Ising model on the half-garnet lattice, with J₁, J₂, W and h

The infinite half-garnet lattice has sites (3,0,−2), (2,1,0), (−2,3,0), (0,2,1), (1,0,2), (0,−2,3), repeated with periods (4,4,4), (4,−4,4) and (−4,4,4), with metric R² = x² + y² + z². Each site has a spin σ = ±1, and H = Σ J σᵢσⱼ + Σ W σᵢσⱼσₖ − Σ h σᵢ, counting each pair once, with couplings labelled by symmetry class. W acts on every image of the triangle (2,1,0), (−2,3,0), (0,2,1) (2 per site).

class | R² | example | pairs per site
1 | 6 | (2,1,0) to (0,2,1) | 2
2 | 20 | (2,1,0) to (−2,3,0) | 2

Bound the ground-state energy per site, E₀, for (J₁, J₂, W, h) = (6, 6, −2, 7), (20, −6, 2, 1) and (−4, 2, −1, 1).

With spatial averages M = ⟨σ⟩, C = ⟨σᵢσⱼ⟩ and T = ⟨σᵢσⱼσₖ⟩, the energy per site is E = 2J₁C₁ + 2J₂C₂ + 2WT − hM. An inequality that holds in every state of a small cluster can be averaged over all the cluster's symmetry images. That makes it a linear constraint on these moments in any configuration, periodic or not. Below, a, b, c, … are the values on a cluster's sites, in order, and brackets give the classes of their pairs. Each step adds a constraint that the last optimum violates, and minimizes E again. The steps were picked from a wider search, with the final certificate known.

For (6, 6, −2, 7), E = −7M + 12C₁ + 12C₂ − 4T. Term by term, E ≥ −35 at the moments (M, C₁, C₂, T) = (1, −1, −1, 1).
On the pair a (2,1,0), b (−2,3,0) [in class 2], L₁ = ⟨(1−a)(1−b)⟩ = 1 − 2M + C₂ ≥ 0. It was −2 at the last optimum; now linear programming gives E ≥ −28 at (0, −1, −1, 1).
On the triangle a (2,1,0), b (−2,3,0), c (0,2,1) [ac, bc in class 1; ab in 2], ⟨(a+b+c)²⟩ = 3 + 4C₁ + 2C₂ ≥ 1, as the sum is odd, so L₂ = 1 + 2C₁ + C₂ ≥ 0. It was −2; now E ≥ −16 at (0, 0, −1, 1).
On (2,1,0), (−2,3,0), (0,2,1) [ac, bc in 1; ab in 2; abc in T], L₃ = ⟨(1−a)(1−b)(1−c)⟩ = 1 − 3M + 2C₁ + C₂ − T ≥ 0. It was −1; now E ≥ −41/3 at (−1/3, 0, −1, 1).
On the sites of L₁, L₄ = ⟨(1+a)(1+b)⟩ = 1 + 2M + C₂ ≥ 0. It was −2/3; now E ≥ −12 at (0, 0, −1, 0).
The certificate is E + 12 = 2L₂ + 4L₃ + (5/2)L₄ + (7/2)(1 + C₂), in which no term is negative. From above, a search of periodic cells suggests σ = −1 only where x − y + z ≡ 1 mod 4 (6-site cell). Per cell 6 of 12 and 12 of 12 pairs are antiparallel, which matches the optimum, so E₀ = −12.
Relative to the ordering energy (a uniformly random configuration’s energy minus this one’s), 12, the gap went 192%, 133%, 33%, 14%, 0, and dropping one constraint reopens it to 17% (L₂), 33% (L₃) or 14% (L₄). As M = (1/2)L₄ − (1/2)(1 + C₂), any configuration within ε of E₀ has −(1/7)ε ≤ M ≤ (1/5)ε.

For (20, −6, 2, 1), E = −M + 40C₁ − 12C₂ + 4T. With L₁ to L₄, E ≥ −169/3 at (1/3, −1, 1, −1).
On (2,1,0), (0,2,1) [in class 1], L₅ = ⟨(1−a)(1−b)⟩ = 1 − 2M + C₁ ≥ 0. It was −2/3; now E ≥ −56 at (0, −1, 1, −1).
On (2,1,0), (0,2,1), (1,0,2) [all pairs in class 1], (a+b+c)² ≥ 1 gives L₆ = 1 + 3C₁ ≥ 0. It was −2; now E ≥ −89/3 at (1/3, −1/3, 1, −1).
On (2,1,0), (−2,3,0), (0,2,1) [ab in class 2; abc in T], ⟨(1−a)(1+b)(1−c) + (1+a)(1−b)(1−c)⟩ = 2 − 2M − 2C₂ + 2T, so L₇ = 1 − M − C₂ + T ≥ 0. It was −4/3; now E ≥ −85/3 at (−1, −1/3, 1, −1).
On the sites of L₅, L₈ = ⟨(1+a)(1+b)⟩ = 1 + 2M + C₁ ≥ 0. It was −4/3; now E ≥ −79/3 at (−1/3, −1/3, 1, −1/3).
The certificate is E + 79/3 = (77/6)L₆ + 4L₇ + (3/2)L₈ + 8(1 − C₂). Take σ = +1 only where x ≡ 1 mod 2 (6-site cell). Per cell 8 of 12 and 0 of 12 pairs are antiparallel, which matches the optimum, so E₀ = −79/3.
Relative to the ordering energy, 79/3, the gap went 114%, 113%, 13%, 7.6%, 0, and dropping one constraint reopens it to 97% (L₆), 13% (L₇) or 7.6% (L₈). For general couplings the multipliers are (4J₁ − 2W + h)/6 on L₆, 2W on L₇, (2W − h)/2 on L₈ and −2J₂ − 2W on (1 − C₂). Varying h alone, the proof holds for −76 ≤ h ≤ 4. Above 4 the structure is beaten by σ = −1 only where y ≡ 1 mod 2 (6-site cell), with moments (1/3, −1/3, 1, 1/3).

For (−4, 2, −1, 1), E = −M − 8C₁ + 4C₂ − 2T. With L₁ to L₈, E ≥ −14 at (0, 1, −1, 1).
On the sites of L₂, (a+b−c)² ≥ 1 gives L₉ = 1 − 2C₁ + C₂ ≥ 0. It was −2; now E ≥ −7 at (1, 1, 1, 1).
The certificate is E + 7 = (1/2)L₁ + (7/2)L₉ + (1 − C₁) + 2(1 − T). Take σ = +1 everywhere. Per cell 0 of 12 and 0 of 12 pairs are antiparallel, which matches the optimum, so E₀ = −7.
Relative to the ordering energy, 7, the gap went 100%, 0, and dropping one constraint reopens it to 100% (L₉). Dropping just L₁ costs nothing. For general couplings the multipliers are h/2 on L₁, (4J₂ − h)/2 on L₉, h − 2J₁ − 4J₂ on (1 − C₁) and −2W on (1 − T). Varying h alone, the proof holds for 0 ≤ h ≤ 8.

The searches whose results were kept took 0.5 s.